Ising trimerized chain, with J₁, J₂, J₃ and h

Each cell of an infinite trimerized chain has spins a, b and c, each ±1. A prime marks a spin of the previous cell. The energy is the sum over cells of w = J₁(ab + bc) + J₂ac′ + J₃abc − h(a + b + c). Bound the least energy per cell, E₀, over all sequences, for (J₁, J₂, J₃, h) = (−3, 1, 2, 1), (2, 4, −3, 1) and (1, 1, −2, 6).

A sequence is a walk v → v′ on 8 states, the last cell, and w(x) is the cost of appending x. For any function u, u(v′) − u(v) telescopes, so E₀ ≥ min [w + u(v′) − u(v)] over all steps. Any cycle's mean cost is an upper bound, and the best u reaches the minimum mean cycle.

For (−3, 1, 2, 1), no step is cheaper than appending +++ to ++−, so E₀ ≥ −6 − 1 + 2 − 3 = −8. Let fₖ(v) = min [w + fₖ₋₁(v′)], with f₀ = 0, be the least cost of k steps from v.

v | w(+++) | w(++−) | w(+−+) | w(+−−) | w(−++) | w(−+−) | w(−−+) | w(−−−) | f₁ | f₂ | f₃ | f₄
+++ | −6 | −2 | 4 | 4 | −4 | 8 | 2 | −6 | −6 | −14 | −20 | −28
++− | −8 | −4 | 2 | 2 | −2 | 10 | 4 | −4 | −8 | −14 | −22 | −28
+−+ | −6 | −2 | 4 | 4 | −4 | 8 | 2 | −6 | −6 | −14 | −20 | −28
+−− | −8 | −4 | 2 | 2 | −2 | 10 | 4 | −4 | −8 | −14 | −22 | −28
−++ | −6 | −2 | 4 | 4 | −4 | 8 | 2 | −6 | −6 | −14 | −20 | −28
−+− | −8 | −4 | 2 | 2 | −2 | 10 | 4 | −4 | −8 | −14 | −22 | −28
−−+ | −6 | −2 | 4 | 4 | −4 | 8 | 2 | −6 | −6 | −14 | −20 | −28
−−− | −8 | −4 | 2 | 2 | −2 | 10 | 4 | −4 | −8 | −14 | −22 | −28

Cutting the walk into free pieces of k steps gives E₀ ≥ min fₖ/k = −8, −7, −22/3, −7. Karp's algorithm finds the cycle (+++ −−−), which gives E₀ ≤ −7, leaving gaps of 5.9%, 0, 2.0%, 0. Gaps are relative to the full range of the energy per cell, from the minimum to the maximum mean cycle, 17. Take u = min [fₖ + 7k] over k = 0 to 4. Then no excess Δ = w + u(v′) − u(v) + 7 is negative:

v | u | Δ(+++) | Δ(++−) | Δ(+−+) | Δ(+−−) | Δ(−++) | Δ(−+−) | Δ(−−+) | Δ(−−−)
+++ | 0 | 1 | 4 | 11 | 10 | 3 | 14 | 9 | 0
++− | −1 | 0 | 3 | 10 | 9 | 6 | 17 | 12 | 3
+−+ | 0 | 1 | 4 | 11 | 10 | 3 | 14 | 9 | 0
+−− | −1 | 0 | 3 | 10 | 9 | 6 | 17 | 12 | 3
−++ | 0 | 1 | 4 | 11 | 10 | 3 | 14 | 9 | 0
−+− | −1 | 0 | 3 | 10 | 9 | 6 | 17 | 12 | 3
−−+ | 0 | 1 | 4 | 11 | 10 | 3 | 14 | 9 | 0
−−− | −1 | 0 | 3 | 10 | 9 | 6 | 17 | 12 | 3

Δ vanishes along −−− → +++ → −−−, which repeats (+++ −−−), so E₀ = 2J₁ − J₂ = −7. No other cycle ties. A cheapest fault, …(+++ −−−) +++ +++ −−− (+++ −−−)…, pays 1 on +++ → +++. Now vary h ≥ 0 alone. As E₀ is concave, certificates at the crossings and limits (not shown) prove the whole table.

a ground state | E₀ | range
(+++ −−−) | −7 | 0 ≤ h ≤ 4/3
(+++) | −3 − 3h | h ≥ 4/3

For (2, 4, −3, 1), no step is cheaper than appending −+− to +++, so E₀ ≥ −4 − 4 − 3 + 1 = −10.

v | w(+++) | w(++−) | w(+−+) | w(+−−) | w(−++) | w(−+−) | w(−−+) | w(−−−) | f₁ | f₂ | f₃ | f₄
+++ | 2 | 6 | 2 | 2 | −2 | −10 | −6 | 6 | −10 | −16 | −26 | −32
++− | −6 | −2 | −6 | −6 | 6 | −2 | 2 | 14 | −6 | −16 | −22 | −32
+−+ | 2 | 6 | 2 | 2 | −2 | −10 | −6 | 6 | −10 | −16 | −26 | −32
+−− | −6 | −2 | −6 | −6 | 6 | −2 | 2 | 14 | −6 | −16 | −22 | −32
−++ | 2 | 6 | 2 | 2 | −2 | −10 | −6 | 6 | −10 | −16 | −26 | −32
−+− | −6 | −2 | −6 | −6 | 6 | −2 | 2 | 14 | −6 | −16 | −22 | −32
−−+ | 2 | 6 | 2 | 2 | −2 | −10 | −6 | 6 | −10 | −16 | −26 | −32
−−− | −6 | −2 | −6 | −6 | 6 | −2 | 2 | 14 | −6 | −16 | −22 | −32

So E₀ ≥ min fₖ/k = −10, −8, −26/3, −8. Karp's algorithm finds the cycle (+++ −+−), which gives E₀ ≤ −8, leaving gaps of 9.1%, 0, 3.0%, 0. Gaps are relative to the full range, 22. Take u = min [fₖ + 8k] over k = 0 to 4. Then no excess Δ = w + u(v′) − u(v) + 8 is negative:

v | u | Δ(+++) | Δ(++−) | Δ(+−+) | Δ(+−−) | Δ(−++) | Δ(−+−) | Δ(−−+) | Δ(−−−)
+++ | −2 | 10 | 16 | 10 | 12 | 6 | 0 | 2 | 16
++− | 0 | 0 | 6 | 0 | 2 | 12 | 6 | 8 | 22
+−+ | −2 | 10 | 16 | 10 | 12 | 6 | 0 | 2 | 16
+−− | 0 | 0 | 6 | 0 | 2 | 12 | 6 | 8 | 22
−++ | −2 | 10 | 16 | 10 | 12 | 6 | 0 | 2 | 16
−+− | 0 | 0 | 6 | 0 | 2 | 12 | 6 | 8 | 22
−−+ | −2 | 10 | 16 | 10 | 12 | 6 | 0 | 2 | 16
−−− | 0 | 0 | 6 | 0 | 2 | 12 | 6 | 8 | 22

Δ vanishes along −+− → +++ → −+−, which repeats (+++ −+−), so E₀ = J₃ − J₂ − h = −8. Other cycles, such as (+−+ −+−), have no excess either. In all, 4 steps on 3 states lie on such cycles. The largest eigenvalue of their adjacency matrix is the root 1.4142 of x² − 2, whose logarithm, 0.347, is the residual entropy per cell. Now vary h ≥ 0 alone.

a ground state | E₀ | range
(+−+ −+−) | −8 | 0 ≤ h ≤ 1
(+++ −+−) | −7 − h | 1 ≤ h ≤ 6
(+++) | 5 − 3h | h ≥ 6

For (1, 1, −2, 6), no step is cheaper than appending +++ to ++−, so E₀ ≥ 2 − 1 − 2 − 18 = −19.

v | w(+++) | w(++−) | w(+−+) | w(+−−) | w(−++) | w(−+−) | w(−−+) | w(−−−) | f₁ | f₂ | f₃ | f₄
+++ | −17 | −3 | −5 | 5 | −5 | 1 | 3 | 21 | −17 | −34 | −51 | −68
++− | −19 | −5 | −7 | 3 | −3 | 3 | 5 | 23 | −19 | −36 | −53 | −70
+−+ | −17 | −3 | −5 | 5 | −5 | 1 | 3 | 21 | −17 | −34 | −51 | −68
+−− | −19 | −5 | −7 | 3 | −3 | 3 | 5 | 23 | −19 | −36 | −53 | −70
−++ | −17 | −3 | −5 | 5 | −5 | 1 | 3 | 21 | −17 | −34 | −51 | −68
−+− | −19 | −5 | −7 | 3 | −3 | 3 | 5 | 23 | −19 | −36 | −53 | −70
−−+ | −17 | −3 | −5 | 5 | −5 | 1 | 3 | 21 | −17 | −34 | −51 | −68
−−− | −19 | −5 | −7 | 3 | −3 | 3 | 5 | 23 | −19 | −36 | −53 | −70

So E₀ ≥ min fₖ/k = −19, −18, −53/3, −35/2. Karp's algorithm finds the cycle (+++), which gives E₀ ≤ −17, leaving gaps of 5.0%, 2.5%, 1.7%, 1.3%. Gaps are relative to the full range, 40. Take u = min [fₖ + 17k] over k = 0 to 4. Then no excess Δ = w + u(v′) − u(v) + 17 is negative:

v | u | Δ(+++) | Δ(++−) | Δ(+−+) | Δ(+−−) | Δ(−++) | Δ(−+−) | Δ(−−+) | Δ(−−−)
+++ | 0 | 0 | 12 | 12 | 20 | 12 | 16 | 20 | 36
++− | −2 | 0 | 12 | 12 | 20 | 16 | 20 | 24 | 40
+−+ | 0 | 0 | 12 | 12 | 20 | 12 | 16 | 20 | 36
+−− | −2 | 0 | 12 | 12 | 20 | 16 | 20 | 24 | 40
−++ | 0 | 0 | 12 | 12 | 20 | 12 | 16 | 20 | 36
−+− | −2 | 0 | 12 | 12 | 20 | 16 | 20 | 24 | 40
−−+ | 0 | 0 | 12 | 12 | 20 | 12 | 16 | 20 | 36
−−− | −2 | 0 | 12 | 12 | 20 | 16 | 20 | 24 | 40

Δ vanishes along +++ → +++, which repeats (+++), so E₀ = 2J₁ + J₂ + J₃ − 3h = −17. No other cycle ties. A cheapest fault, …(+++) ++− +++ (+++)…, pays 12 on +++ → ++−. Now vary h ≥ 0 alone.

a ground state | E₀ | range
(+++ −+−) | −3 − h | 0 ≤ h ≤ 2
(+++) | 1 − 3h | h ≥ 2